Closed-form bounds for octalene in the Hubbard model

The molecule is C₁₄H₁₂, with the SMILES C1=CC=CC2=C(C=C1)C=CC=CC=C2. Its 14 carbons, numbered in that order, have one π orbital each, and the 15 bonds are 1–2–…–8, 9–10–11–12–13–14, 1–8, 5–14 and 6–9. The Hamiltonian is H = −t Σ hᵢⱼ + U Σ nᵢ↑nᵢ↓, where hᵢⱼ = Σσ (c†ᵢσ cⱼσ + h.c.) hops along a bond. Here t = 1 and U = 1, so energies are in units of t.

We bracket E₀, the lowest energy of this finite lattice model with 14 π electrons, from the bond graph and its spectrum. Working figures are rounded, while bounds come from interval arithmetic.

Bounds are rounded outwards (lower ones down, upper ones up), and working figures to the nearest. Gaps and percentages come from the printed bounds, and a percentage after “at least” is rounded down.

The graph is bipartite, with the seven atoms 1, 3, 5, 7, 9, 11 and 13 on one sublattice and seven on the other, so by Lieb's theorem the ground state has spin 0. Its adjacency matrix A has no zero eigenvalues, and the eigenvalues are ±x, where y = x² solves y⁷ − 15y⁶ + 87y⁵ − 247y⁴ + 352y³ − 222y² + 37y − 1 = 0. So x = 2.2631, 1.8019, 1.5962, 1.5157, 1.2470, 0.4450 and 0.1826. Dropping the repulsion gives E₀ ≥ −2Σx ≥ −18.104.

At half filling the repulsion equals 0.5Σ(nᵢ − 1)². Shared equally among each atom's bonds, it leaves 15 dimers, whose lowest states are singlets at w/2 − √(w²/4 + 4), with w the mean of 1/degree over the two ends.

degrees | bonds | w | energy ≥
2 and 2 | 10 | 1/2 | −1.7656
2 and 3 | 4 | 5/12 | −1.8025
3 and 3 | 1 | 1/3 | −1.8403

These add up to −26.7063, worse than dropping the repulsion. Give each atom all of its repulsion and half of each hop. Its d neighbours act as one orbital with hopping √d/2, so that star's lowest energy is 0.25 − √(0.0625 + d). With 12 of degree 2 and two of degree 3, E₀ ≥ −12×1.1862 − 2×1.5000 = −17.2344.

Langer and Mattis's bound splits H − 3.5 by spin, into two copies of Tσ + 0.25Σsᵢ(nᵢσ − ½), where Tσ is one spin's hopping and sᵢ = 2nᵢ,−σ − 1 = ±1 is conserved. With s the diagonal matrix of those signs, each is at least −½tr√(A² + 0.0625 − 0.25(As + sA)). Changing sign on one sublattice reverses only the last term, so by concavity it can be dropped:
E₀ ≥ 3.5 − tr√(A² + 0.0625) ≈ 3.5 − 2(2.2769 + 1.8192 + 1.6157 + 1.5362 + 1.2718 + 0.5104 + 0.3096) = −15.1796, and the certified bound is E₀ ≥ −15.180.

From above, the free determinant has double occupancy 1/4 on each atom, so E₀ ≤ 3.5 − 2Σx ≤ −14.603.

The free determinant Φ can also be mixed with Σ(nᵢ↑ − ½)(nᵢ↓ − ½)Φ. Φ's bond orders pᵢⱼ = (sign A)ᵢⱼ are 0.587 (1–2), 0.672 (1–8), 0.594 (3–4), 0.637 (4–5) and 0.263 (5–6) up to symmetry. Before rounding, they have Σp⁴ = 2.295 over all pairs and Σp³ = 3.512 over bonds. By Wick's theorem the new state has norm² v = (14 + 2×2.295)/16 = 1.162, and lies (18.103 + 2×3.512)/(4v) = 5.406 above Φ. This two-state mixture has about −14.603 + 2.703 − √(2.703² + v), and gives E₀ ≤ −14.810.

With the two-state mixture, −15.180 ≤ E₀ ≤ −14.810, a gap of 2.5% of that state's binding energy from separate atoms. A matrix-product state of bond dimension 200 reaches −14.848, so at least 10% of that gap is on the upper side. The ground state is also a trial state at any other U′, with energy E₀ + (U′ − 1)D, where D = Σ⟨nᵢ↑nᵢ↓⟩. Langer and Mattis's bound is −18.104 at U′ = 0 and −13.004 at U′ = 2, so (−13.004 + 14.848)/1 ≤ D ≤ (−14.848 + 18.104)/1. The mean double occupancy D/14 therefore lies between 0.131 and 0.233.